Lowest energy at 2/3 flux quantum per cell in an oblique lattice with plane group p1

A spinless charge in the infinite plane has H = (−i∇ − A)² + V, with

V = −0.2 C₁ − 0.3 C₂ − 0.1 C₃
C₁ = cos x
C₂ = cos y
C₃ = sin(x − y)

The coordinates are the phases bᵢ·r of the cell's reciprocal basis, so ∇² = ∂x² + 0.5∂x∂y + 2∂y², with energies in units of ħ²b₁²/2m. Reciprocal vectors G = (h, j) have integer entries, and |G|² = h² + 0.5hj + 2j². Lengths are in units of 1/b₁. The field B = curl A is uniform, and B times the cell's area is 2π × 2/3. Bound the bottom E₀ of the spectrum.

Bounds are rounded outwards (lower ones down, upper ones up) unless marked ≈, and the factors exp(−X/2) and √(1 − exp(−X)) below are rounded up. Percentages come from the printed numbers.

The cell's area is 4π²/√1.9375, so B ≈ 0.14768954, and without V the Landau levels are (2n + 1)B. Term by term V ≥ −(0.2×1 + 0.3×1 + 0.1×1) = −0.6, and subdividing the cell proves V ≥ v = −0.536. Hence E₀ ≥ B + v ≥ −0.3884. By the diamagnetic inequality, E₀ is also at least its value with no field, which plane waves put above −0.0441. To mix the two, let K = (−i∇ − A)² ≥ B and write H = 0.5K + (0.5K + V). The bracket is at least the bottom of −0.5∇² + V, which plane waves put above −0.0855. So E₀ ≥ 0.5B − 0.0855 ≥ −0.0117, better than either.

Let P project on the lowest Landau level. It turns a wave exp(iG·r) into exp(−X/2) times a unitary, with X = |G|²/2B. These are the waves of V and V²:

wave | G² | sum of coefficients' sizes ≤ | X | exp(−X/2) ≤
C₁ | 1 | 1 | 3.385 | 0.185
C₂ | 2 | 1 | 6.77 | 0.034
C₃ | 2.5 | 1 | 8.46 | 0.015
C₄ = sin x | 1 | 1 | 3.385 | 0.185
C₅ = sin y | 2 | 1 | 6.77 | 0.034
C₆ = cos(x − y) | 2.5 | 1 | 8.46 | 0.015
C₇ = cos(x + y) | 3.5 | 1 | 11.8 | 0.003
C₈ = cos 2x | 4 | 1 | 13.5 | 0.002
C₉ = sin(2x − y) | 5 | 1 | 16.9 | 0.001
C₁₀ = sin(x − 2y) | 8 | 1 | 27.1 | 0.001
C₁₁ = cos 2y | 8 | 1 | 27.1 | 0.001
C₁₂ = cos(2x − 2y) | 10 | 1 | 33.9 | 0.001

So ‖PVP‖ ≤ 0.2×0.185 + 0.3×0.034 + 0.1×0.015 = 0.0487. Each wave leaks out of the level with amplitude √(1 − exp(−X)), so the squared coupling to higher levels is at most (0.2×0.983 + 0.3×1 + 0.1×1)² ≤ 0.3560. It's also at most ‖PV²P‖, and
V² = 0.07 + 0.03 C₄ − 0.02 C₅ + 0.06 C₆ + 0.06 C₇ + 0.02 C₈ + 0.02 C₉ + 0.03 C₁₀ + 0.045 C₁₁ − 0.005 C₁₂
makes that at most 0.07 + 0.03×0.185 + 0.02×0.034 + 0.06×0.015 + 0.06×0.003 + 0.02×0.002 + 0.02×0.001 + 0.03×0.001 + 0.045×0.001 + 0.005×0.001 ≤ 0.0775. The two blocks of H are at least B − 0.0487 ≥ 0.09898 and 3B + v ≥ −0.09294. The 2×2 matrix with that diagonal and squared coupling 0.0775 gives E₀ ≥ −0.2915, which is no improvement. From above, the level's Gaussian state damps each wave by exp(−X). Centred at (0, 0)π, where C₁ ≈ 1.00, C₂ ≈ 1.00 and C₃ ≈ 0, it gives E₀ ≤ 0.1406.

The unitaries for (1, 0) and (0, 1) commute up to exp(±2πi × 3/2), so they reduce to 2×2 clock and shift matrices, times phases exp(iθ₁) and exp(iθ₂). Now let P keep N levels. At each θ, Ritz's method gives an upper bound. Any E < (2N + 1)B + v is a lower one if no eigenvalue falls below it on subtracting [PV²P − (PVP)²]/[(2N + 1)B + v − E] (Schur). The best state's energy is stationary in θ, so a grid of half-spacing δ misses it by at most ½Σ|V(G)|(|h| + |j|)²δ² ≈ 0.450δ², an allowance that the lower bounds include.

N | (2N + 1)B + v | E₀ ≥ | E₀ ≤ | width/(B − E₀) | allowance for θ | time
1 | −0.09 | −0.2805 | 0.1096 | 463% | 0.0034 | 0.4 s
2 | 0.20 | −0.1153 | 0.1080 | 265% | 0.0034 | 0.3 s
4 | 0.79 | 0.0185 | 0.0938 | 89% | 0.00038 | 0.8 s
8 | 1.97 | 0.0595 | 0.0704 | 13% | 4.2×10⁻⁵ | 2.0 s
32 | 9.06 | 0.0635010 | 0.0635095 | 0.010% | 4.7×10⁻⁶ | 11 s

So 0.0635010 ≤ E₀ ≤ 0.0635095, and the lattice lowers the energy by between 0.0841800 and 0.0841886. The lowest level's upper bound alone finds 45% of the proved 0.0841800. At other fields:

flux quanta | B | E₀ | B − E₀
0 | 0 | [−0.0441, −0.0440] | [0.0440, 0.0441]
2/3 | 0.14768954 | [0.0635010, 0.0635095] | [0.0841800, 0.0841886]
1 | 0.22153 | [0.0966, 0.0969] | [0.1246, 0.1250]
2 | 0.44307 | [0.2689, 0.2694] | [0.1736, 0.1742]